A conformal image of the disc, of degree 7

The region is the image of |z| < 1 under f = z − z³/24 + z⁶/12 + z⁷/56. Bound the lowest eigenvalue λ of the continuum −∇² with a hard wall.

Bounds are rounded outwards (lower ones down, upper ones up). Gaps and percentages come from the printed bounds.

Here f′ = 1 − z²/8 + z⁵/2 + z⁶/8, and 1/8 + 1/2 + 1/8 ≤ 1, so Re f′ > 0 and f is one-to-one. Pulled back to the disc, with z = r exp(iθ), the problem is −∇²ψ = λ|f′|²ψ. The area is π(1 + 1/192 + 1/24 + 1/448) ≤ 1.04911π, so with j = 2.4048255…, Faber–Krahn gives λ ≥ j²/1.04911 ≥ 5.512. The trial state 1 − r² gives λ ≤ 1/(1/6 + 1/3840 + 1/1344 + 1/32256) ≤ 5.963. The torsion function solves −∇²w₁ = |f′|² term by term:

source | term of w₁ | ∫source×w₁/π
1 | (1 − r²)/4 | 0.126883
r⁴/64 | (1 − r⁶)/2304 | 0.000333
r¹⁰/4 | (1 − r¹²)/576 | 0.001532
r¹²/64 | (1 − r¹⁴)/12544 | 0.000072
r¹¹/8 × cos θ | (r − r¹³)/1344 × cos θ | 0.000003
−r²/4 × cos 2θ | −(r² − r⁴)/48 × cos 2θ | 1/4608
−r⁷/8 × cos 3θ | −(r³ − r⁹)/576 × cos 3θ | 0.000006
−r⁸/32 × cos 4θ | −(r⁴ − r¹⁰)/2688 × cos 4θ | 2×10⁻⁷
r⁵ × cos 5θ | (r⁵ − r⁷)/24 × cos 5θ | 1/2016
r⁶/4 × cos 6θ | (r⁶ − r⁸)/112 × cos 6θ | 0.000020

The last column adds up to m₁ ≤ 0.12957. The disc with the same torsional rigidity πm₁ has a lower level (Kohler-Jobin), so λ ≥ j²/√(8m₁) ≥ 5.6802. Iterate −∇²wₙ₊₁ = |f′|²wₙ exactly, with mₙ = ∫|f′|²wₙ/π and m₀ = area/π. Then wₙ has the energy m₂ₙ₋₁/m₂ₙ, an upper bound, and the variance m₂ₙ₋₂/m₂ₙ − (m₂ₙ₋₁/m₂ₙ)². From below, Payne–Rayner's (∫ψ)² ≥ (4π/λ)∫ψ² gives λ²ⁿ⁺¹ ≥ 4/m₂ₙ, and Temple can use λ₂ ≥ 11, twice Faber–Krahn's bound (Krahn–Szegő).

n | m₂ₙ₋₁ | m₂ₙ | variance | Payne–Rayner | Temple | upper | Temple's gap/upper | time so far
1 | 0.129563 | 0.0216333 | 12.63 | 5.6969 | 3.469 | 5.990 | 42% | 3 ms
2 | 0.00373583 | 0.000648749 | 0.186 | 5.7279 | 5.723 | 5.759 | 0.63% | 30 ms
3 | 0.000112775 | 1.96081×10⁻⁵ | 0.0066 | 5.7347 | 5.7502 | 5.7515 | 0.023% | 90 ms

The best mixtures of the first two, three and four iterates put λ in [5.735, 5.753], [5.751129, 5.751180] and [5.751175, 5.751176]. Against the last upper bound, Faber–Krahn is 4.2% too low, and Kohler-Jobin 1.2%.